The saturation field of a Heisenberg magnet on the infinite square lattice with a triangle on each bond

Site i has spin sᵢ and spin vector Sᵢ (ħ = 1), for which its name also stands. Letters name the sites of a cell, subscripts give the cell's coordinates, and H is the sum of h over all translations. When −BΣᵢ Sᵢᶻ is added, the fully polarized state is a ground state exactly when B ≥ B*. Enclose B* for
  (a) h = 2a₀₀·a₁₀ + 2a₀₀·a₀₁ + a₀₀·b₀₀ + a₁₀·b₀₀ + a₀₀·c₀₀ + a₀₁·c₀₀, with all spins 1/2
  (b) h = a₀₀·a₁₀ + a₀₀·a₀₁ + a₀₀·b₀₀ + a₁₀·b₀₀ + a₀₀·c₀₀ + a₀₁·c₀₀, with spin 1 on site a; 2 on sites b and c
  (c) h = a₀₀·a₁₀ + a₀₀·a₀₁ + a₀₀·b₀₀ + a₁₀·b₀₀ + a₀₀·c₀₀ + a₀₁·c₀₀, with all spins 1
  (d) h = a₀₀·a₁₀ + a₀₀·a₀₁ + 3a₀₀·b₀₀ + 3a₁₀·b₀₀ + 3a₀₀·c₀₀ + 3a₀₁·c₀₀, with all spins 1/2

(a) Put nᵢ = sᵢ − Sᵢᶻ ≥ 0 and let J be the couplings. Counted from the polarized state, the energy is Σ Jnᵢnⱼ + Σ (B − Σⱼ Jsⱼ)nᵢ plus the transverse exchange. With |A|² = A†A, that exchange is the cross part of W/2, where
  W = |a₀₀⁺ + a₁₀⁺|² + |a₀₀⁺ + a₀₁⁺|² + |a₀₀⁺ + b₀₀⁺ + a₁₀⁺|² + |a₀₀⁺ + c₀₀⁺ + a₀₁⁺|² + translates.
The rest of W is Σ κᵢSᵢ⁻Sᵢ⁺, and Sᵢ⁻Sᵢ⁺ = nᵢ(2sᵢ + 1 − nᵢ) ≤ 2sᵢnᵢ. Both W and Σ Jnᵢnⱼ are nonnegative and can be dropped. So no number of flips lowers the energy once B ≥ Σⱼ Jsⱼ + κᵢsᵢ at every site:
site | Σⱼ Jsⱼ | κᵢ | field
a | 6 | 1 + 1 + 1 + 1 + 1 + 1 + 1 + 1 = 8 | 10
b | 1 | 1 | 3/2
c | 1 | 1 | 3/2
So B* ≤ 10.

One magnon, made by Σ uᵢSᵢ⁻, lowers the energy if B < Σ Jsᵢsⱼ(uᵢ − uⱼ)²/Σ sᵢuᵢ². With u = (1, 0, 0), changing sign from cell to cell along x and y,
  B* ≥ [2² + 1²]/[(1/2)·1²] = 10. The bounds meet, so B* = 10.

(b) Now
  W = |a₀₀⁺ + b₀₀⁺ + a₁₀⁺|² + |a₀₀⁺ + c₀₀⁺ + a₀₁⁺|² + translates.
It is enough that B reach these fields:
site | Σⱼ Jsⱼ | κᵢ | field
a | 12 | 1 + 1 + 1 + 1 = 4 | 16
b | 2 | 1 | 4
c | 2 | 1 | 4
So B* ≤ 16.

With u = (1, 0, 0), changing sign from cell to cell along x and y,
  B* ≥ [2·2² + 8·1²]/[1²] = 16. The bounds meet, so B* = 16.

(c) Now
  W = |a₀₀⁺ + b₀₀⁺ + a₁₀⁺|² + |a₀₀⁺ + c₀₀⁺ + a₀₁⁺|² + translates.
It is enough that B reach these fields:
site | Σⱼ Jsⱼ | κᵢ | field
a | 8 | 1 + 1 + 1 + 1 = 4 | 12
b | 2 | 1 | 3
c | 2 | 1 | 3
So B* ≤ 12.

With u = (1, 0, 0), changing sign from cell to cell along x and y,
  B* ≥ [2·2² + 4·1²]/[1²] = 12. The bounds meet, so B* = 12.

(d) Now
  W = |a₀₀⁺ + 3b₀₀⁺ + a₁₀⁺|² + |a₀₀⁺ + 3c₀₀⁺ + a₀₁⁺|² + translates.
It is enough that B reach these fields:
site | Σⱼ Jsⱼ | κᵢ | field
a | 8 | 1 + 1 + 1 + 1 = 4 | 10
b | 3 | 9 | 15/2
c | 3 | 9 | 15/2
So B* ≤ 10.

With u = (1, 0, 0), changing sign from cell to cell along x and y,
  B* ≥ [(1/2)·2² + 3·1²]/[(1/2)·1²] = 10. The bounds meet, so B* = 10.